Lower bounds from smaller clusters, for a negative biexciton with hole masses 5 and 1 and electron masses 5, 1 and 1

Five point charges move in continuous three-dimensional space, with H = Σ pᵢ²/2mᵢ + Σᵢ<ⱼ qᵢqⱼ/rᵢⱼ and ħ = 1. Particles 1 to 5 have charges +1, −1, +1, −1, −1 and masses 5, 5, 1, 1, 1. E is the bottom of the spectrum, at zero total momentum, with identical particles symmetric in space. Labels such as 12 name groups of particles. Bound E by splitting H.

Bounds are rounded outwards (lower ones down, upper ones up). Gaps, and percentages of them, come from the printed numbers.

If H is split into pieces, E is at least the sum of their ground energies. An attraction −g/r with kinetic energy νk²/2, where the momentum k is conjugate to the separation, has the ground energy −g²/(2ν). An isolated pair has ν = 1/mᵢ + 1/mⱼ:
attracting pairs | g | ν | energy alone
12 | 1 | 0.4 | −1.25
14, 15 | 1 | 1.2 | −5/12
23 | 1 | 1.2 | −5/12
34, 35 | 1 | 2 | −0.25

Drop the repulsions (13, 24, 25, 45) and divide each particle's kinetic energy equally among its attractions. Rounded down, the pairs get ν₁₂ = 1/6; ν₁₄ = ν₁₅ = 17/30; ν₂₃ = 13/30; ν₃₄ = ν₃₅ = 5/6, so E ≥ −½[1/(1/6) + 2 × 1/(17/30) + 1/(13/30) + 2 × 1/(5/6)] ≥ −7.1186. Better, particle 1 gives all to 12; 2 gives all to 12; 3 gives 0.6 to 23, 0.2 to 34 and 0.2 to 35; 4 gives 0.6 to 14 and 0.4 to 34; 5 gives 0.6 to 15 and 0.4 to 35. Then ν₁₂ = 0.4; ν₁₄ = ν₁₅ = ν₂₃ = ν₃₄ = ν₃₅ = 0.6, and E ≥ −½[1/0.4 + 5 × 1/0.6] ≥ −5.4167.

At zero total momentum p₁ can be eliminated, and any combination Σcₙpₙ with cⱼ − cᵢ = 1 (and c₁ = 0) is conjugate to the separation of i and j. A semidefinite program picks
k₁₂ = p₂ + 0.574p₃ + 0.394p₄ + 0.394p₅, ν₁₂ = 0.377
k₁₄ = 0.085p₂ + 0.228p₃ + p₄ + 0.122p₅, ν₁₄ = 0.813
k₁₅ = 0.085p₂ + 0.228p₃ + 0.122p₄ + p₅, ν₁₅ = 0.813
k₂₃ = −0.109p₂ + 0.891p₃ + 0.171p₄ + 0.171p₅, ν₂₃ = 0.744
k₃₄ = −0.027p₂ − 0.454p₃ + 0.546p₄ − 0.075p₅, ν₃₄ = 0.967
k₃₅ = −0.027p₂ − 0.454p₃ − 0.075p₄ + 0.546p₅, ν₃₅ = 0.967
To three decimals, Σνk² is 0.399p₂² + 1.198p₃² + 1.199p₄² + 1.199p₅² + 0.399p₂·p₃ + 0.4p₂·p₄ + 0.4p₂·p₅ + 0.4p₃·p₄ + 0.4p₃·p₅ + 0.399p₄·p₅, and twice the kinetic energy is 0.4p₂² + 1.2p₃² + 1.2p₄² + 1.2p₅² + 0.4p₂·p₃ + 0.4p₂·p₄ + 0.4p₂·p₅ + 0.4p₃·p₄ + 0.4p₃·p₅ + 0.4p₄·p₅. Unrounded, the latter minus the former is positive semidefinite. So E ≥ −½[1/0.377 + 2 × 1/0.813 + 1/0.744 + 2 × 1/0.967] ≥ −4.2625.

A triple can also keep part of a repulsion. Each takes a positive part of the kinetic form, which fixes its three ν (rounded here, with their shares of the isolated values; the rest of each is spent in triples that lack that pair). Its energy is at least inf (hφ)/φ for its Hamiltonian h and any φ > 0 (Barta). Here log φ is a polynomial of 255 terms in compactified distances, and Bernstein expansions verify the infimum. With optimized shares:
124 (and likewise 125): potential −0.325/r₁₂ − 0.78/r₁₄ + 0.77/r₂₄, with ν₁₂ = 0.1259 (31%), ν₁₄ = 0.7249 (60%), ν₂₄ = 0.2802 (23%). Its pair 14 alone would have −0.4196, and the triple is above −0.42354.
145: potential −0.1/r₁₄ − 0.1/r₁₅ + 0.14/r₄₅, with ν₁₄ = 0.1090 (9.1%), ν₁₅ = 0.1090 (9.1%), ν₄₅ = 0.0539 (2.7%). Its pair 14 alone would have −0.04587, and the triple is above −0.04601.
123: potential −0.35/r₁₂ − 0.68/r₂₃ + 0.69/r₁₃, with ν₁₂ = 0.1421 (36%), ν₂₃ = 0.5364 (45%), ν₁₃ = 0.1267 (11%). Its pair 12 alone would have −0.4310, and the triple is above −0.43895.
234 (and likewise 235): potential −0.16/r₂₃ − 0.21/r₃₄ + 0.23/r₂₄, with ν₂₃ = 0.1803 (15%), ν₃₄ = 0.3105 (16%), ν₂₄ = 0.0182 (1.5%). Its pair 34 alone would have −0.07101, and the triple is above −0.07192.
345: potential −0.66/r₃₄ − 0.66/r₃₅ + 0.86/r₄₅, with ν₃₄ = 0.9347 (47%), ν₃₅ = 0.9347 (47%), ν₄₅ < 0.0001. Its pair 34 alone would have −0.2330, and the triple is above −0.23337.
134 (and likewise 135): potential −0.12/r₁₄ − 0.13/r₃₄ + 0.155/r₁₃, with ν₁₄ = 0.1759 (15%), ν₃₄ = 0.2064 (10%), ν₁₃ = 0.0012 (0.10%). Its pair 14 alone would have −0.04093, and the triple is above −0.04108.
So E ≥ −2 × 0.42354 − 0.04601 − 0.43895 − 2 × 0.07192 − 0.23337 − 2 × 0.04108 ≥ −1.7915.

From above, the separately calculated fragments 345 + 12 give E ≤ −1.5120, which 300 correlated Gaussians don't improve. Relative to that energy:
pieces | E ≥ | gap | seconds
pairs, equal shares | −7.1186 | 371% | –
pairs, tuned shares | −5.4167 | 258% | –
pairs, mixed momenta | −4.2625 | 182% | 0.04
triples | −1.7915 | 18% | 120
Thus −1.7915 ≤ E ≤ −1.5120, from the row for triples. Triples close 90% of the gap that pairs leave.

The rest is uncertified. The triples' own trial energies add up to −1.7731, so up to about 6.6% of their gap comes from bounding them, and the rest from the splitting. With the repulsions dropped, the best triples would give about −4.14. The last column is the loss, relative to |E|, of the best splitting without that triple and its copies.
triple | loss without it
124 (×2) | 32%
145 | 0.63%
123 | 16%
234 (×2) | 6.7%
345 | 10%
134 (×2) | 4.3%